Testing a trial state with one node for a three-term power-law potential in three dimensions

(a) A particle in three dimensions has H = −∇² + V with V = 4r² − 9r − 1/r (ħ²/2m = 1). E₀ < E₁ < … are its levels among radial states. Here ∇²ψ = ψ″ + 2ψ′/r, with weight r². The state ψ = (r − 7/6)φ with φ = e^(−3r/2) has as many nodes as the eigenfunction of E₁, and mean energy C. Prove or refute the claim E₁ ≤ C.
(b) E₀ < E₁ < … are its levels with angular momentum ℓ = 1. Writing ψ = rYf(r), with Y a spherical harmonic, makes f a radial function in 5 dimensions, with ∇²f = f″ + 4f′/r and weight r⁴. The state f = (r − 4/3)φ with φ = e^(−2r) has as many nodes as the eigenfunction of E₁, and mean energy C. The rest is as in (a).

Bounds are rounded outwards (lower ones down, upper ones up), and C is rounded towards E₁. Gaps and percentages come from the rounded numbers as printed.

(a) The variational principle covers the trial state only if it is orthogonal to the exact lowest state. Here ψ′/φ = 11/4 − 3r/2. Averaging over the normalized φ², ⟨rⁿ⁺¹⟩/⟨rⁿ⟩ = (n + 3)/3, so ⟨1/r⟩ = 3/2, ⟨r⟩ = 1, ⟨r²⟩ = 4/3, ⟨r³⟩ = 20/9 and ⟨r⁴⟩ = 40/9. Then
  norm = ⟨r² − 7r/3 + 49/36⟩ = 4/3 − 7/3 + 49/36 = 13/36
  kinetic = ⟨9r²/4 − 33r/4 + 121/16⟩ = 3 − 33/4 + 121/16 = 37/16
  potential = ⟨4r⁴ − 55r³/3 + 238r²/9 − 53r/4 + 7/3 − 49/(36r)⟩ = 160/9 − 1100/27 + 952/27 − 53/4 + 7/3 − 49/24 = −143/216
so C = (37/16 − 143/216)/(13/36) = 713/156 > 4.57.

Let ξ = P exp(−∫W dr) have one node. States that vanish at ξ's node form a subspace of codimension one, on which Barta's argument works on each side, so E₁ ≥ inf U with U = Hξ/ξ = V + div W − W² + (2WP′ − ∇²P)/P and div W = W′ + 2W/r. W is chosen to cancel the pole, and primes mean d/dr. Take P = r − 7/6 and W = 7r/4 − 17/12 + 13/(48r). Then
  2WP′ − ∇²P = 7r/2 − 17/6 − 35/(24r) = (7/2 + 5/(4r))(r − 7/6)
  V + div W − W² = 15r²/16 − 97r/24 + 661/288 − 883/(288r) + 455/(2304r²)
  U = 15r²/16 − 97r/24 + 1669/288 − 523/(288r) + 455/(2304r²)
  r²(U − 23/40) = 15r⁴/16 − 97r³/24 + 7517r²/1440 − 523r/288 + 455/2304 = (15/16)(r² − 97r/45 + 9/20)² + 11r²/540 + r/360 + 11/1440 ≥ 0
so E₁ ≥ 23/40 > 0.57.

A second Ritz value is always an upper bound. Take φ = r² e^(−3r) and the orthogonal χ = (r − 7/6)φ. Matrix elements are taken as (g, Hh) = ∫(g′h′ + Vgh). Averaging over the normalized φ², ⟨rⁿ⁺¹⟩/⟨rⁿ⟩ = (n + 7)/6, so ⟨1/r²⟩ = 6/5, ⟨1/r⟩ = 1, ⟨r⟩ = 7/6, ⟨r²⟩ = 14/9, ⟨r³⟩ = 7/3 and ⟨r⁴⟩ = 35/9. Then
  (φ, Hφ) = ⟨4r² − 9r + 9 − 13/r + 4/r²⟩ = 56/9 − 21/2 + 9 − 13 + 24/5 = −313/90
  (φ, Hχ) = ⟨4r³ − 41r²/3 + 39r/2 − 53/2 + 127/(6r) − 14/(3r²)⟩ = 28/3 − 574/27 + 91/4 − 53/2 + 127/6 − 28/5 = −59/540
  (χ, Hχ) = ⟨4r⁴ − 55r³/3 + 319r²/9 − 209r/4 + 703/12 − 1141/(36r) + 49/(9r²)⟩ = 140/9 − 385/9 + 4466/81 − 1463/24 + 703/12 − 1141/36 + 98/15 = 1223/3240
  ‖χ‖² = ⟨r² − 7r/3 + 49/36⟩ = 14/9 − 49/18 + 49/36 = 7/36
The Ritz values solve (E + 313/90)(E − 1223/630) = 3481/56700, so E₀ ≤ −242/315 − √((569/210)² + 3481/56700) < −3.48 and E₁ ≤ −242/315 + √((569/210)² + 3481/56700) < 1.96. That is less than C, so the claim is true here.

So 0.57 ≤ E₁ ≤ 1.96, a gap of 29% of the spacing E₁ − E₀ (4.79). Numerically (uncertified) E₁ ≈ 0.965. On the same scale the lower bound misses it by 8.2%, and the upper by 21%.

(b) Here f′/φ = 11/3 − 2r. Averaging over the normalized φ², ⟨rⁿ⁺¹⟩/⟨rⁿ⟩ = (n + 5)/4, so ⟨1/r⟩ = 1, ⟨r⟩ = 5/4, ⟨r²⟩ = 15/8, ⟨r³⟩ = 105/32 and ⟨r⁴⟩ = 105/16. Then
  norm = ⟨r² − 8r/3 + 16/9⟩ = 15/8 − 10/3 + 16/9 = 23/72
  kinetic = ⟨4r² − 44r/3 + 121/9⟩ = 15/2 − 55/3 + 121/9 = 47/18
  potential = ⟨4r⁴ − 59r³/3 + 280r²/9 − 17r + 8/3 − 16/(9r)⟩ = 105/4 − 2065/32 + 175/3 − 85/4 + 8/3 − 16/9 = −89/288
so C = (47/18 − 89/288)/(23/72) = 663/92 > 7.20.

The isotonic potential V₀ = 16r²/9 − 224/(5625r²) has levels eₙ = (4/3)(4n + 373/75). Since
  r²(V − V₀ + 39/4) = 20r⁴/9 − 9r³ + 39r²/4 − r + 224/5625 = (20/9)(r² − 81r/40 + 1/8)² + 59r²/720 + r/8 + 51/10000 ≥ 0
min–max gives E₁ ≥ 2692/225 − 39/4 = 1993/900.

Take φ = r³ e^(−4r) and the orthogonal χ = (r − 11/8)φ. Averaging over the normalized φ², ⟨rⁿ⁺¹⟩/⟨rⁿ⟩ = (n + 11)/8, so ⟨1/r²⟩ = 32/45, ⟨1/r⟩ = 4/5, ⟨r⟩ = 11/8, ⟨r²⟩ = 33/16, ⟨r³⟩ = 429/128 and ⟨r⁴⟩ = 3003/512. Then
  (φ, Hφ) = ⟨4r² − 9r + 16 − 25/r + 9/r²⟩ = 33/4 − 99/8 + 16 − 20 + 32/5 = −69/40
  (φ, Hχ) = ⟨4r³ − 29r²/2 + 227r/8 − 51 + 371/(8r) − 99/(8r²)⟩ = 429/32 − 957/32 + 2497/64 − 51 + 371/10 − 44/5 = −59/320
  (χ, Hχ) = ⟨4r⁴ − 20r³ + 773r²/16 − 6017r/64 + 126 − 5137/(64r) + 1089/(64r²)⟩ = 3003/128 − 2145/32 + 25509/256 − 66187/512 + 126 − 5137/80 + 121/10 = 1767/2560
  ‖χ‖² = ⟨r² − 11r/4 + 121/64⟩ = 33/16 − 121/32 + 121/64 = 11/64
The Ritz values solve (E + 69/40)(E − 1767/440) = 3481/17600, so E₀ ≤ 63/55 − √((1263/440)² + 3481/17600) < −1.75 and E₁ ≤ 63/55 + √((1263/440)² + 3481/17600) < 4.06. That is less than C, so the claim is true here.

So 2.21 ≤ E₁ ≤ 4.06, a gap of 34% of the spacing E₁ − E₀ (5.40). Numerically (uncertified) E₁ ≈ 3.494. On the same scale the lower bound misses it by 24%, and the upper by 10%.